The best shape of cluster for the spinless t–V model on the Shastry–Sutherland lattice at n = 1/2

Spinless fermions move on an infinite two-dimensional lattice with sites A, B, C and D in each cell. Each cell's bonds, with the far end's cell offset in brackets, are of two types:
  α (sides): A–B, A–C, B–D, C–D, B–A(1,0), D–C(1,0), C–A(0,1), D–B(0,1), with t = 1
  β (dimers): A–D, B–C(1,−1), with t = 2
Each site has five bonds.

  H = Σ_bonds [−t T_ij + V q_i q_j],

with T_ij = c†_i c_j + h.c. and q_i = n_i − ½. Here V = 3. There are n = 1/2 fermions per site, or 2 per cell, and e is the ground-state energy per site.

Which of these clusters of seven sites gives the highest lower bound on e? Sites are named by position, so B10 is site B of cell (1,0).
  (a) B01 C01 D01 C10 D10 B11 C11
  (b) B00 A01 B01 A10 B10 C10 A11
  (c) A00 B00 D00 B10 C10 D10 A11
  (d) A01 B01 B02 C10 A11 B11 C11
  (e) A00 B00 A10 B10 C10 D10 B11
  (f) A01 B01 C01 D01 B02 C10 C11
  (g) A00 B00 C00 D00 B01 C10 A11
  (h) A00 B00 C00 D00 A01 B01 C10
  (i) A01 B01 D01 B02 C10 A11 C11

Bounds are rounded outwards (lower ones down, upper ones up). Gaps come from the printed numbers.

Averaging a ground state over the lattice's symmetries keeps its energy and gives equivalent terms equal means. All sites are equivalent. So if a cluster operator h has the same total coefficient, for each type of term, as one cell of H − μ Σ q_i, then 4e = ⟨h⟩, which is at least the lowest level λ of h over all sectors of particle number. Each bound has its own best μ, and a cluster's means refer to a mixture of the lowest states of h with the right density. A cell has eight α bonds and two β bonds, so with the sites numbered as listed, equal weights are:
cluster | bonds | shape | weight of a bond (α, β) | of a site
(a) | α 13 23 37 45 56, β 14 | tree | 8/5, 2 | 4/7
(b) | α 14 23 37 45 46 67, β 36 | triangle, four dangling sites | 4/3, 2 | 4/7
(c) | α 12 23 35 46 56 57, β 13 | triangle, four dangling sites | 4/3, 2 | 4/7
(d) | α 12 25 45 56 57, β 24 37 | triangle, four dangling sites | 8/5, 1 | 4/7
(e) | α 12 23 34 35 46 56 67, β 36 | two triangles, three dangling sites | 8/7, 2 | 4/7
(f) | α 12 13 24 34 45 47, β 14 26 57 | three triangles, one dangling site | 4/3, 2/3 | 4/7
(g) | α 12 13 24 34 45 46 57 67, β 14 56 | four triangles | 1, 1 | 4/7
(h) | α 12 13 24 34 35 46 47 56, β 14 67 | three triangles, 4-ring | 1, 1 | 4/7
(i) | α 12 23 26 34 37 56 67, β 13 25 47 | three triangles, 4-ring | 8/7, 2/3 | 4/7

Upper bounds come from trial states. Uncorrelated sites, filled at random, have energy 0. A Hartree–Fock state with about equal densities on all sites gives e ≤ −1.5644. Separate strips holding 13/15 of the bonds, in matrix-product states of bond dimension 50, give e ≤ −1.5534. A gap is the distance from a lower bound to −1.5644, relative to the energy 1.5644 gained over the uncorrelated sites.

Each bound is at its best μ. N lists the particle numbers in one optimal mixture, with uncertified probabilities.
cluster | equal weights | optimized weights | gap | N | seconds
(a) | −3.1561 | −2.8192 | 80% | 2 (0.06), 3 (0.44), 4 (0.44), 5 (0.06) | 0.1
(b) | −2.5309 | −2.1464 | 37% | 3 (0.50), 4 (0.50) | 0.3
(c) | −2.7701 | −2.1510 | 37% | 2 (0.047), 3 (0.466), 4 (0.427), 5 (0.060) | 0.3
(d) | −2.6100 | −2.1054 | 35% | 2 (0.187), 3 (0.127), 4 (0.686) | 0.3
(e) | −2.2774 | −1.9361 | 24% | 2 (0.06), 3 (0.38), 4 (0.56) | 0.2
(f) | −2.1326 | −1.8421 | 18% | 3 (0.686), 4 (0.128), 5 (0.186) | 0.3
(g) | −1.9821 | −1.7971 | 15% | 3 (0.548), 4 (0.405), 5 (0.047) | 0.2
(h) | −2.1453 | −1.8507 | 18% | 3 (0.534), 4 (0.432), 5 (0.034) | 0.4
(i) | −2.0756 | −1.9557 | 25% | 3 (0.50), 4 (0.50) | 0.3

Cluster (g) is best either way. Reweighting helps (c) most, by 0.6191.

The weights of (a), at μ = 0, round to
  h = −2.5 T_13 − 3.96(T_23 + T_37)/2 − 1.24 T_45 − 0.3 T_56 − 4 T_14 + 13.03 q_1 q_3 + 5.17(q_2 q_3 + q_3 q_7)/2 + 6.02 q_4 q_5 − 0.22 q_5 q_6 + 6 q_1 q_4.
With 0, 1, 2, … fermions the lowest levels are about 7.50, −5.92, −11.276, −11.277, −11.277, −11.276, −5.92, 7.50. The proved minimum gives e ≥ −11.2768/4 = −2.8192.

The weights of (f), at μ = 1.5, round to
  h = −0.85 T_12 − 0.7 T_13 − 2.28 T_24 − 2.18 T_34 − 1.99(T_45 + T_47)/2 − 3.13 T_14 − 0.86 T_26 − 0.01 T_57 + 3.18 q_1 q_2 + 2.19 q_1 q_3 + 4.05 q_2 q_4 + 2.78 q_3 q_4 + 11.8(q_4 q_5 + q_4 q_7)/2 + 4.21 q_1 q_4 − 1.38 q_2 q_6 + 3.17 q_5 q_7 − 1.96 q_1 − 0.55 q_2 − 0.41 q_3 − 2.18 q_4 − 0.88(q_5 + q_7)/2 − 0.02 q_6.
The levels are about 10.50, −5.36, −7.31, −7.370, −7.369, −7.365, −6.98, 4.50. The proved minimum gives e ≥ −7.3696/4 = −1.8424. A separate certificate, not shown, has less rounded coefficients, and its own minimum over all particle numbers gives −1.8421.

For (g), at μ = 1.46, h is the sum over rows of the coefficient times the average of the operators.
operators | equal share | mean at equal shares (uncertified) | optimized coefficient, rounded
T_ij on α bonds, total −8:
  T_12, T_13 | 1/4 | 0.50 | −0.91
  T_24, T_34 | 1/4 | 0.43 | −2.49
  T_45, T_46 | 1/4 | 0.30 | −2.64
  T_57, T_67 | 1/4 | 0.31 | −1.96
T_ij on β bonds, total −4:
  T_14 | 1/2 | 0.53 | −2.67
  T_56 | 1/2 | 0.83 | −1.33
q_i q_j on α bonds, total 24:
  q_1 q_2, q_1 q_3 | 1/4 | −0.12 | 2.37
  q_2 q_4, q_3 q_4 | 1/4 | −0.08 | 5.26
  q_4 q_5, q_4 q_6 | 1/4 | −0.02 | 16.1
  q_5 q_7, q_6 q_7 | 1/4 | −0.04 | 0.27
q_i q_j on β bonds, total 6:
  q_1 q_4 | 1/2 | −0.04 | 1.79
  q_5 q_6 | 1/2 | −0.17 | 4.21
q_i, total −5.84:
  q_1 | 1/7 | −0.23 | −0.88
  q_2, q_3 | 2/7 | 0.24 | −0.62
  q_4 | 1/7 | −0.16 | −1.46
  q_5, q_6 | 2/7 | −0.08 | −2.47
  q_7 | 1/7 | 0.07 | −0.41
The levels are about 10.42, −4.14, −6.95, −7.186, −7.192, −7.196, −6.93, 4.58. The proved minimum gives e ≥ −7.1961/4 ≥ −1.7991. A separate certificate with less rounded coefficients gives −1.7971. Equal weights let ⟨q_2⟩ exceed ⟨q_1⟩ by 0.47, and the optimum brings both to about 0.00.

The gap 0.2327 of (g) splits among the terms of H by the difference of their uncertified means:
term | coefficient per site | mean in the bound | in the best trial state | part of the gap
T_ij on α bonds | −2 | 0.3458 | 0.1992 | 0.2932
T_ij on β bonds | −1 | 0.5334 | 0.8412 | −0.3078
q_i q_j on α bonds | 6 | −0.0794 | −0.0099 | 0.4170
q_i q_j on β bonds | 1.5 | −0.0637 | −0.1769 | −0.1698
These approximate parts add up to 0.2326.

Two shapes can share H, each adding its own λ. Pairing (g) with (a), (b), (c), (d), (e), (f), (h) or (i) gains nothing at this precision.

Result: −1.7971 ≤ e ≤ −1.5644, a gap of 15%. The lower bound comes from the separate certificate for cluster (g).

With V tripled, the optimized bounds become (a) −5.9570, (b) −3.7790, (c) −3.7737, (d) −3.5462, (e) −3.6840, (f) −3.5223, (g) −3.5195, (h) −3.5214 and (i) −3.5870, so the lead is unchanged.